Density-matrix bounds for H₂NS⁻ along its umbrella motion at N, (6e, 6o)

The model geometry is Cs, with these bond lengths in Å: N–S 1.83; each N–H 1.02. Angles: H1–N–H2 102°, H1–N–S 105°. The three bonds of N make equal angles θ with a plane through it, and are tilted rigidly, at fixed azimuths, to θ = 0°, 10°, 15°, 20°, 25°, 30° and 40°. At each point H is the Coulomb Hamiltonian of 6 electrons in the 6 natural orbitals of a ¹A′ CASSCF/cc-pVDZ solution, with 10 inner orbitals (8 a′, 2 a″) kept full. This finite model is defined by its integrals in double precision, and its lower bounds say nothing about the continuum.

Orbitals at 25° (Cs labels; main atomic weights):
1 (a′): σ(N–H); N 2p 56%, H 1s 35%
2 (a″): σ(N–H); N 2p 57%, H 1s 41%
3 (a′): σ(N–S); N 2p 54%, S 3p 39%
4 (a′): σ*(N–S); S 3p 50%, N 2p 27%, non-valence 10%
5 (a″): σ*(N–H); H 1s 55%, N 2p 36%
6 (a′): σ*(N–H); H 1s 51%, N 2p 23%, non-valence 11%

E(θ) is H's lowest singlet eigenvalue, in millihartree (mEh) from −453.105 hartree. The correlation energy will mean its depth below the restricted Hartree–Fock solution of H that is reached from Φ, the closed-shell determinant of these orbitals with most weight in that state. How do the lower bounds hold up along this path, and do MP2 or coupled cluster fall below them?

Energy bounds are rounded outwards (lower ones down, upper ones up), and MP2, CCSD and CCSD(T) energies towards E. The bounds' gaps, and the percentages that follow, come from the printed numbers.

⟨H⟩ is linear in the one- and two-electron density matrices (the moments), so its minimum under conditions that every state obeys is a lower bound, here certified in interval arithmetic. The minimizing moments are called the optimum. With annihilators a, occupations n = a†a and their total N, ⟨B†B⟩ ≥ 0 for any linear combination B of monomials aa (D), a†a† (Q) or a†a (G). For aaa (T1) or a†aa (T2), the three-electron terms cancel in ⟨B†B + BB†⟩ ≥ 0. The moments are spin-invariant, and obey the sum rules ⟨X(N − 6)⟩ = ⟨XS_z⟩ = 0 for X = 1 or a†a.

Full CI gives the trial state Ψ (¹A′), which is numerically exact, so the gaps below are the lower bounds' own slack.
θ | natural occupations | weight of Φ | correlation energy | E ≤
0° | 1.98 1.98 1.97 0.03 0.02 0.02 | 0.97 | 73.7 | −55.323
10° | 1.98 1.98 1.97 0.03 0.02 0.02 | 0.96 | 78.1 | −66.083
15° | 1.98 1.98 1.97 0.03 0.02 0.02 | 0.96 | 79.7 | −73.418
20° | 1.98 1.98 1.97 0.03 0.02 0.02 | 0.96 | 80.8 | −79.271
25° | 1.98 1.97 1.97 0.03 0.02 0.02 | 0.96 | 81.8 | −81.649
30° | 1.98 1.97 1.96 0.03 0.03 0.02 | 0.96 | 82.9 | −78.817
40° | 1.98 1.97 1.96 0.04 0.03 0.02 | 0.96 | 85.6 | −51.700

Lower bounds, with each gap as a share of the correlation energy:
θ | DQ | DQG | DQG+T1 | DQG+T1+T2
0° | −374 (432%) | −59.77 (6.0%) | −56.516 (1.6%) | −55.527 (0.28%)
10° | −381 (403%) | −70.79 (6.0%) | −67.294 (1.6%) | −66.302 (0.28%)
15° | −391 (398%) | −77.89 (5.6%) | −74.636 (1.5%) | −73.641 (0.28%)
20° | −400 (397%) | −83.51 (5.2%) | −80.493 (1.5%) | −79.500 (0.28%)
25° | −407 (398%) | −85.70 (5.0%) | −82.880 (1.5%) | −81.883 (0.29%)
30° | −412 (402%) | −82.75 (4.7%) | −80.069 (1.5%) | −79.059 (0.29%)
40° | −411 (420%) | −55.54 (4.5%) | −53.053 (1.6%) | −51.965 (0.31%)
mean seconds | 0.03 | 0.07 | 0.1 | 0.6

Next is the DQG optimum, uncertified. An eigenvalue is the least value of a condition's mean square over B with coefficients of norm 1 (– if above −10⁻⁵).
θ | DQG gap | largest difference from Ψ's occupations | T1 eigenvalue | T2 eigenvalue | gap closed by T1
0° | 4.447 | 0.0025 | −0.0043 | −0.0065 | 73%
10° | 4.707 | 0.0030 | −0.0041 | −0.0060 | 74%
15° | 4.472 | 0.0029 | −0.0039 | −0.0055 | 73%
20° | 4.239 | 0.0028 | −0.0038 | −0.0052 | 71%
25° | 4.051 | 0.0029 | −0.0036 | −0.0051 | 70%
30° | 3.933 | 0.0028 | −0.0037 | −0.0052 | 68%
40° | 3.84 | 0.0033 | −0.0041 | −0.0056 | 65%

At 10°, where the DQG gap is largest in mEh, Ψ has the leading weights |222000⟩ 0.962, |220200⟩ 0.011, |112011⟩ 0.0068 (digits are occupations of that point's natural orbitals, in order). The DQG optimum violates T2, for example on orbitals 1 [σ(N–H)], 3 [σ(N–S)], 4 [σ*(N–S)] and 5 [σ*(N–H)]. Take B₁ = a†₃↓a₃↑a₁↑ and B₂ = a†₅↓a₄↑a₃↑ (braces are anticommutators).
rounded mean of | Ψ | DQG
{B₁†, B₁} = n₁↑n₃↑(1−n₃↓) + (1−n₁↑)(1−n₃↑)n₃↓ = n₃↓ + n₁↑n₃↑ − n₁↑n₃↓ − n₃↑n₃↓ | 0.0033 | 0.0026
{B₂†, B₂} = n₃↑n₄↑(1−n₅↓) + (1−n₃↑)(1−n₄↑)n₅↓ | 0.0009 | 0.0001
{B₁†, B₂} = −[n₃↑ + (1−n₃↑)]a†₁↑a†₅↓a₄↑a₃↓ = −a†₁↑a†₅↓a₄↑a₃↓ | 0.0006 | 0.0024
In the last column the cross term's size exceeds the Cauchy–Schwarz limit √(0.0026×0.0001) = 0.0005. For B = B₁ − B₂, ⟨B†B + BB†⟩ = 0.0026 + 0.0001 − 2×0.0024 = −0.0021, against 0.0030 in Ψ. Alone, this 2×2 block gives E ≥ −70.68, closing 2.3% of the gap.

That optimum also violates T1, for example on orbitals 1 [σ(N–H)], 3 [σ(N–S)], 4 [σ*(N–S)] and 5 [σ*(N–H)]. Take B₁ = a₄↓a₃↑a₁↑ and B₂ = a₅↑a₁↓a₁↑.
rounded mean of | Ψ | DQG
{B₁†, B₁} = n₁↑n₃↑n₄↓ + (1−n₁↑)(1−n₃↑)(1−n₄↓) = 1 − n₁↑ − n₃↑ − n₄↓ + n₁↑n₃↑ + n₁↑n₄↓ + n₃↑n₄↓ | 0.0033 | 0.0021
{B₂†, B₂} = n₁↑n₁↓n₅↑ + (1−n₁↑)(1−n₁↓)(1−n₅↑) | 0.0020 | 0.0006
{B₁†, B₂} = [n₁↑ + (1−n₁↑)]a†₃↑a†₄↓a₅↑a₁↓ = a†₃↑a†₄↓a₅↑a₁↓ | −0.0006 | −0.0024
In the last column the cross term's size exceeds the Cauchy–Schwarz limit √(0.0021×0.0006) = 0.0011. For B = B₁ + B₂, ⟨B†B + BB†⟩ = 0.0021 + 0.0006 − 2×0.0024 = −0.0021, against 0.0041 in Ψ. Alone, this 2×2 block gives E ≥ −70.73, closing 1.3% of the gap.

At 25°, Ψ has the leading weights |222000⟩ 0.959, |220200⟩ 0.012, |112011⟩ 0.0077. The DQG optimum violates T1, for example on orbitals 2 [σ(N–H)] and 5, 6 [σ*(N–H)]. Take B₁ = a₆↓a₆↑a₂↑ and B₂ = a₅↓a₅↑a₂↑.
rounded mean of | Ψ | DQG
{B₁†, B₁} = n₂↑n₆↑n₆↓ + (1−n₂↑)(1−n₆↑)(1−n₆↓) = 1 − n₂↑ − n₆↑ − n₆↓ + n₂↑n₆↑ + n₂↑n₆↓ + n₆↑n₆↓ | 0.0120 | 0.0128
{B₂†, B₂} = n₂↑n₅↑n₅↓ + (1−n₂↑)(1−n₅↑)(1−n₅↓) | 0.0015 | 0.0000
{B₁†, B₂} = [n₂↑ + (1−n₂↑)]a†₆↑a†₆↓a₅↓a₅↑ = a†₆↑a†₆↓a₅↓a₅↑ | 0.0036 | 0.0046
In the last column B₂ has a mean square of about zero, which by Cauchy–Schwarz leaves no room for such a cross term. For B = B₁ − 2B₂, ⟨B†B + BB†⟩ = 0.0128 + 4×0.0000 − 4×0.0046 = −0.0056, against 0.0036 in Ψ. Alone, this 2×2 block gives E ≥ −85.62, closing 2.0% of the gap.

That optimum also violates T2, for example on orbitals 1, 2 [σ(N–H)] and 5 [σ*(N–H)]. Take B₁ = a†₂↓a₅↑a₁↑ and B₂ = a†₁↓a₅↑a₂↑.
rounded mean of | Ψ | DQG
{B₁†, B₁} = n₁↑(1−n₂↓)n₅↑ + (1−n₁↑)n₂↓(1−n₅↑) = n₂↓ − n₁↑n₂↓ + n₁↑n₅↑ − n₂↓n₅↑ | 0.0120 | 0.0133
{B₂†, B₂} = (1−n₁↓)n₂↑n₅↑ + n₁↓(1−n₂↑)(1−n₅↑) | 0.0016 | −0.0001
{B₁†, B₂} = −[n₅↑ + (1−n₅↑)]a†₁↑a†₁↓a₂↓a₂↑ = −a†₁↑a†₁↓a₂↓a₂↑ | −0.0036 | −0.0044
The last column's −0.0001 for B₂ is already impossible, and the cross term makes it worse. For B = B₁ + 2B₂, ⟨B†B + BB†⟩ = 0.0133 − 4×0.0001 − 4×0.0044 = −0.0047, against 0.0040 in Ψ. Alone, this 2×2 block gives E ≥ −85.62, closing 2.0% of the gap.

At 40°, Ψ has the leading weights |222000⟩ 0.957, |220200⟩ 0.012, |112011⟩ 0.0080. The DQG optimum violates T2, for example on orbitals 1 [σ(N–H)] and 5, 6 [σ*(N–H)]. Take B₁ = a†₆↓a₅↑a₁↑ and B₂ = a†₅↓a₆↑a₁↑.
rounded mean of | Ψ | DQG
{B₁†, B₁} = n₁↑n₅↑(1−n₆↓) + (1−n₁↑)(1−n₅↑)n₆↓ = n₆↓ + n₁↑n₅↑ − n₁↑n₆↓ − n₅↑n₆↓ | 0.0132 | 0.0141
{B₂†, B₂} = n₁↑(1−n₅↓)n₆↑ + (1−n₁↑)n₅↓(1−n₆↑) | 0.0016 | −0.0001
{B₁†, B₂} = −[n₁↑ + (1−n₁↑)]a†₅↑a†₅↓a₆↓a₆↑ = −a†₅↑a†₅↓a₆↓a₆↑ | −0.0036 | −0.0047
The last column's −0.0001 for B₂ is already impossible, and the cross term makes it worse. For B = B₁ + 2B₂, ⟨B†B + BB†⟩ = 0.0141 − 4×0.0001 − 4×0.0047 = −0.0051, against 0.0052 in Ψ. Alone, this 2×2 block, the better of two tried, gives E ≥ −55.42, closing 3.1% of the gap.

MP2, CCSD (iterated from the CISD amplitudes) and CCSD(T) are floating-point values for the same H, on the restricted Hartree–Fock solution that Φ relaxes to.
θ | HOMO–LUMO gap (hartree) | MP2 | CCSD | CCSD(T)
0° | 1.06 | −45.4 | −54.89 | −55.07
10° | 1.04 | −53.7 | −65.64 | −65.83
15° | 1.03 | −60.7 | −72.98 | −73.16
20° | 1.02 | −66.3 | −78.83 | −79.01
25° | 1.00 | −68.7 | −81.20 | −81.38
30° | 0.99 | −66.1 | −78.35 | −78.53
40° | 0.95 | −40.1 | −51.18 | −51.35
All the values shown lie above the upper bounds, and so above E.

One point's lower bound and another's upper bound enclose E(0°) − E(25°), which the trial energies put at 26.326.
conditions | at least | at most | width over that
DQG | −59.77 − (−81.649) = 21.879 | −55.323 − (−85.70) = 30.377 | 32%
DQG+T1 | −56.516 − (−81.649) = 25.133 | −55.323 − (−82.880) = 27.557 | 9.2%
DQG+T1+T2 | −55.527 − (−81.649) = 26.122 | −55.323 − (−81.883) = 26.56 | 1.7%
DQG+T1 proves that 25° is the lowest of these points in this orbital space, whereas DQG cannot rule out 20° or 30°.